A sum of squares for the XYZ model on a triangle

Each site has a spin ½ with Pauli matrices X, Y, Z, and a string is a product of these. Enclose the lowest eigenvalue E₀ of
  (a) H = X₁X₂ + X₁X₃ + X₂X₃ + 2Y₁Y₂ + 2Y₁Y₃ + 2Y₂Y₃ + 2Z₁Z₂ + 2Z₁Z₃ + 2Z₂Z₃
  (b) H = −3X₁X₂ − 3X₁X₃ − 3X₂X₃ + Y₁Y₂ + Y₁Y₃ + Y₂Y₃ + 3Z₁Z₂ + 3Z₁Z₃ + 3Z₂Z₃

Bounds are rounded outwards (lower ones down, upper ones up). Unless stated otherwise, percentages come from the rounded numbers as printed.

(a) Giving each term its own lowest eigenvalue, E₀ ≥ −15. The aim is to write the energy as a constant plus squares A†A, whose means cannot be negative. H is unchanged by the site permutations (1 2 3) and (1 2). Average the ground state over the group that these generate, and write ≃ between operators that then have equal means. Then H ≃ 3X₁X₂ + 6Y₁Y₂ + 6Z₁Z₂. In A†A, two strings with real coefficients leave a cross term only if they commute, and a relative factor i reverses that. Take
  A₁ = 1 + Y₁Y₂ + Y₁Y₃ + Y₂Y₃
    A₁² = 4 + 4Y₁Y₂ + 4Y₁Y₃ + 4Y₂Y₃ ≃ 4 + 12Y₁Y₂
  A₂ = 5X₂X₃ − 7Y₂Y₃ + 3Z₂Z₃ − 5iZ₁Y₂X₃ + 3iX₁Y₂Z₃ − 5iZ₁X₂Y₃ + 3iX₁Z₂Y₃
    A₂†A₂ = 151 + 120Z₂Z₃ − 30Y₂Y₃ + 120Z₁Z₂ + 120Z₁Z₃ + 60X₂X₃ + 60X₁X₃ + 60X₁X₂ − 30Y₁Y₃ − 30Y₁Y₂ ≃ 151 + 360Z₁Z₂ − 90Y₁Y₂ + 180X₁X₂
Let W = 37A₁² + A₂†A₂, and compare it with the energy term by term:
operator | coefficient in W | in 60H
X₁X₂ | 180 | 180
Y₁Y₂ | 37·12 − 90 = 354 | 360
Z₁Z₂ | 360 | 360
1 | 37·4 + 151 = 299 | 0
So 60H ≃ W − 299 + 6Y₁Y₂. As ⟨W⟩ ≥ 0 and no string's mean exceeds 1 in size, E₀ ≥ (−299 − 6)/60 = −61/12 ≥ −5.0834.

For an upper bound, take the state (unnormalized, with Z = 1 on ↑):
  |↑↓↓⟩ − |↓↓↑⟩ on sites 1, 2 and 3, with ⟨X₁X₂⟩ = ⟨Y₁Y₂⟩ = ⟨Z₁Z₂⟩ = ⟨X₂X₃⟩ = ⟨Y₂Y₃⟩ = ⟨Z₂Z₃⟩ = 0, ⟨X₁X₃⟩ = ⟨Y₁Y₃⟩ = ⟨Z₁Z₃⟩ = −1
This gives ⟨H⟩ = −1 + 2·(−1) + 2·(−1) = −5.

Hence −5.0834 ≤ E₀ ≤ −5, a gap of 1.7% of the trial energy's depth below the spectrum's mean (at 0). Numerically (uncertified) E₀ ≈ −5.0000, so the lower bound has all of the slack. Of the unrounded lower bound's slack in the ground state, in shares rounded to add up, the squares in turn hold 0%, 20%, and the leftover terms 80%.

(b) Term by term, E₀ ≥ −21. Average as before. Then H ≃ −9X₁X₂ + 3Y₁Y₂ + 9Z₁Z₂. Take
  A₁ = 2X₂X₃ − 6Y₁Y₃ − 2Y₂Y₃ − 2iZ₁Y₂X₃ − 6iZ₁X₂Y₃ − iX₁Z₂Y₃
    A₁†A₁ = 85 + 32Z₂Z₃ + 44Z₁Z₂ + 32Z₁Z₃ + 36Y₁Y₂ − 76X₁X₂ ≃ 85 + 108Z₁Z₂ + 36Y₁Y₂ − 76X₁X₂
Let W = A₁†A₁:
operator | in W | in 12H
X₁X₂ | −76 | −108
Y₁Y₂ | 36 | 36
Z₁Z₂ | 108 | 108
1 | 85 | 0
So 12H ≃ W − 85 − 32X₁X₂. Thus E₀ ≥ (−85 − 32)/12 = −39/4 = −9.75.

For an upper bound, take the state:
  3|↑↑↓⟩ + 3|↑↓↑⟩ + 3|↓↑↑⟩ + 2|↓↓↓⟩ on sites 1, 2 and 3, with ⟨X₁X₂⟩ = ⟨X₁X₃⟩ = ⟨X₂X₃⟩ = 30/31, ⟨Y₁Y₂⟩ = ⟨Y₁Y₃⟩ = ⟨Y₂Y₃⟩ = 6/31, ⟨Z₁Z₂⟩ = ⟨Z₁Z₃⟩ = ⟨Z₂Z₃⟩ = −5/31
This gives ⟨H⟩ = −3·(30/31) − 3·(30/31) − 3·(30/31) + 6/31 + 6/31 + 6/31 + 3·(−5/31) + 3·(−5/31) + 3·(−5/31) = −297/31 ≤ −9.5806.

Hence −9.75 ≤ E₀ ≤ −9.5806, a gap of 1.8% of the trial energy's depth below the spectrum's mean (at 0). Numerically E₀ ≈ −9.5830, so the lower bound has 99% of the slack.